Stretching zero-point energy of 3-methyloxetane

Consider the 8 bonds to hydrogen of 3-methyloxetane (SMILES CC1COC1), leaving out all other motion: 1 is C–H (1.103 Å, a = 1.94 Å⁻¹); 2 and 3 are C–H (1.103 Å, a = 1.94 Å⁻¹); 4 is C–H (1.102 Å, a = 1.97 Å⁻¹); 5 and 6 are C–H (1.108 Å, a = 1.98 Å⁻¹); 7 and 8 are C–H (1.105 Å, a = 1.98 Å⁻¹). With Δrᵢ a bond's extension and aᵢ its Morse parameter, let xᵢ = aᵢΔrᵢ ∈ ℝ, pᵢ = −i∂/∂xᵢ and yᵢ = 1 − exp(−xᵢ). Wilson's kinetic matrix and B3LYP/def2-SVP force constants, rounded and without couplings under 0.4%, give symmetric matrices g and f. In cm⁻¹, H = p·gp + y·fy, with

p·gp = 68.2(p₁² + p₂² + p₃²) + 70.4p₄² + 71.1(p₅² + p₆² + p₇² + p₈²) − 3.2(p₁p₂ + p₁p₃ + p₂p₃) − 3.5(p₅p₇ + p₆p₈),
y·fy = 35000(y₁² + y₂² + y₃²) + 33600y₄² + 32100(y₅² + y₆²) + 32700(y₇² + y₈²) + 330(y₁y₂ + y₁y₃) + 380y₂y₃ + 790(y₅y₇ + y₆y₈).

Bound its lowest eigenvalue E. All claims are about this model, not about experiment.

Bounds, including any figure marked "at least", are rounded outwards (lower ones down, upper ones up); within lower bounds, ε and d·η/2 are rounded up, and the bonds' energies down. The percentages below come from the printed numbers.

Uncoupled, each bond would be a Morse oscillator with energy √(gᵢᵢfᵢᵢ) − gᵢᵢ/4, in all 1527.9419 + 2·1527.9419 + 1520.3987 + 2·1492.9566 + 2·1507.0102 = 12104.1580. Since |2gᵢⱼpᵢpⱼ| ≤ ε(gᵢᵢpᵢ² + gⱼⱼpⱼ²) for ε = |gᵢⱼ|/√(gᵢᵢgⱼⱼ), and likewise for f, paying for the cross terms leaves the shares (0.952, 0.952, 0.952, 1, 0.975, 0.975, 0.975, 0.975) of the gᵢᵢ and (0.99, 0.989, 0.989, 1, 0.987, 0.987, 0.987, 0.987) of the fᵢᵢ. So E ≥ 1483.66 + 2·1482.91 + 1520.39 + 2·1464.66 + 2·1478.45 = 11856.09, and with one quantum in bond 5 the next level is at least 14681.45.

Completing a square with any vector field F(x) gives p·gp ≥ div F − F·g⁻¹F. Take F = N(y − η) for a matrix N with diagonal d, so that div F = Σdᵢ(1 − yᵢ), and put η = f⁻¹d/2. What remains is a quadratic form, and

E ≥ tr N − d·η/2 whenever f − Nᵀg⁻¹N ⪰ 0.

For N = diag(1515.3, 1515.9, 1515.9, 1537.9, 1501, 1501, 1515, 1515) that matrix has the pivots 1290, 946, 8.59, 4.31, 393, 393, 6.42, 6.42, and E ≥ 12117 − 135.69. The choice N = √(gf) makes the matrix vanish. Its trace is half the sum of the harmonic frequencies 3011.5, 3011.5, 3031.5, 3058.5, 3058.5, 3076.0, 3117.5, 3119.0, which before their rounding is at least 12242.035. It has d = (1544.68, 1544.67, 1544.67, 1538.00, 1510.47, 1510.47, 1524.53, 1524.53) and η = (0.0219, 0.0218, 0.0218, 0.0229, 0.0232, 0.0232, 0.0230, 0.0230), whose unrounded values give d·η/2 ≤ 138.448.

From above, take the product of exp(−bᵢ(1 − mᵢ)xᵢ + bᵢyᵢ), with b = (22.65, 22.65, 22.65, 21.85, 21.25, 21.25, 21.45, 21.45) and means ⟨y⟩ = m = (0.0219, 0.0218, 0.0218, 0.0229, 0.0232, 0.0232, 0.023, 0.023). Its energy is 5983.85 (kinetic) + 5983.50 (variances) + 138.16 (m·fm). Ritz's method multiplies it by polynomials in y. Each distance below is to the best opposite bound, 12103.602971 or 12103.602973, relative to the anharmonic correction 138.448.

method | bound | distance | time
N diagonal | ≥ 11981.31 | 88% | 30 ms
N on bonds that meet (18 entries) | ≥ 12103.587 | 0.012% | 30 ms
N full (64 entries) | ≥ 12103.587 | 0.012% | 10 ms
degree 0 (1 function) | ≤ 12105.6 | 1.4% | 40 ms
degree 2 (45 functions) | ≤ 12103.634 | 0.022% | 40 ms
degree 4 (495 functions) | ≤ 12103.603022 | 3.7×10⁻⁵% | 60 ms
degree 6 (3003 functions) | ≤ 12103.602973 | 1.4×10⁻⁶% | 100 ms

Temple's inequality, with the variance 0.003264 at degree 6 and the next level's bound 14681.45, gives E ≥ 12103.602971. That beats the full N. So 12103.602971 ≤ E ≤ 12103.602973 for 3-methyloxetane, and the uncoupled value is too high by at least 0.55.

Forcing some entries of N to zero, and maximizing its trace again, shows what the 5 kinds of pair with the largest |NᵢⱼNⱼᵢ| are worth; the loss is the fall in the lower bound. Couplings are relative to the geometric mean of the diagonal, and the correlation of the y's is the Ritz state's.

pairs | bonds | in g | in f | correlation | loss
(1,2) (1,3) | C–H, C–H | −0.023 | 0.005 | −0.014 | 41
(2,3) | C–H, C–H | −0.023 | 0.005 | −0.014 | 27
(5,7) (6,8) | C–H, C–H | −0.025 | 0.012 | −0.018 | 37
(1,4) | C–H, C–H | 0 | 0 | 0.000 | <0.3
(1,5) (1,6) | C–H, C–H | 0 | 0 | −2×10⁻¹¹ | <0.3

For other masses, recalculate the full N, and the Ritz value at degree 6 with b and m adapted to the new g. A deuteron on bond 1 makes g₁₁ = 36.75 and 11700.234 ≤ E ≤ 11700.251. A deuteron on bond 2 makes g₂₂ = 36.75 and 11700.226 ≤ E ≤ 11700.243. A deuteron on bond 4 makes g₄₄ = 37.97 and 11703.206 ≤ E ≤ 11703.222. A deuteron on bond 5 makes g₅₅ = 38.34 and 11710.152 ≤ E ≤ 11710.168. A deuteron on bond 7 makes g₇₇ = 38.34 and 11706.417 ≤ E ≤ 11706.434. These brackets do not decide which site is lowest.

Gaps and ratios use the printed bounds unless stated. Intermediate decimals and uncertified values are each rounded from full precision. The final lower bound is from Temple's inequality.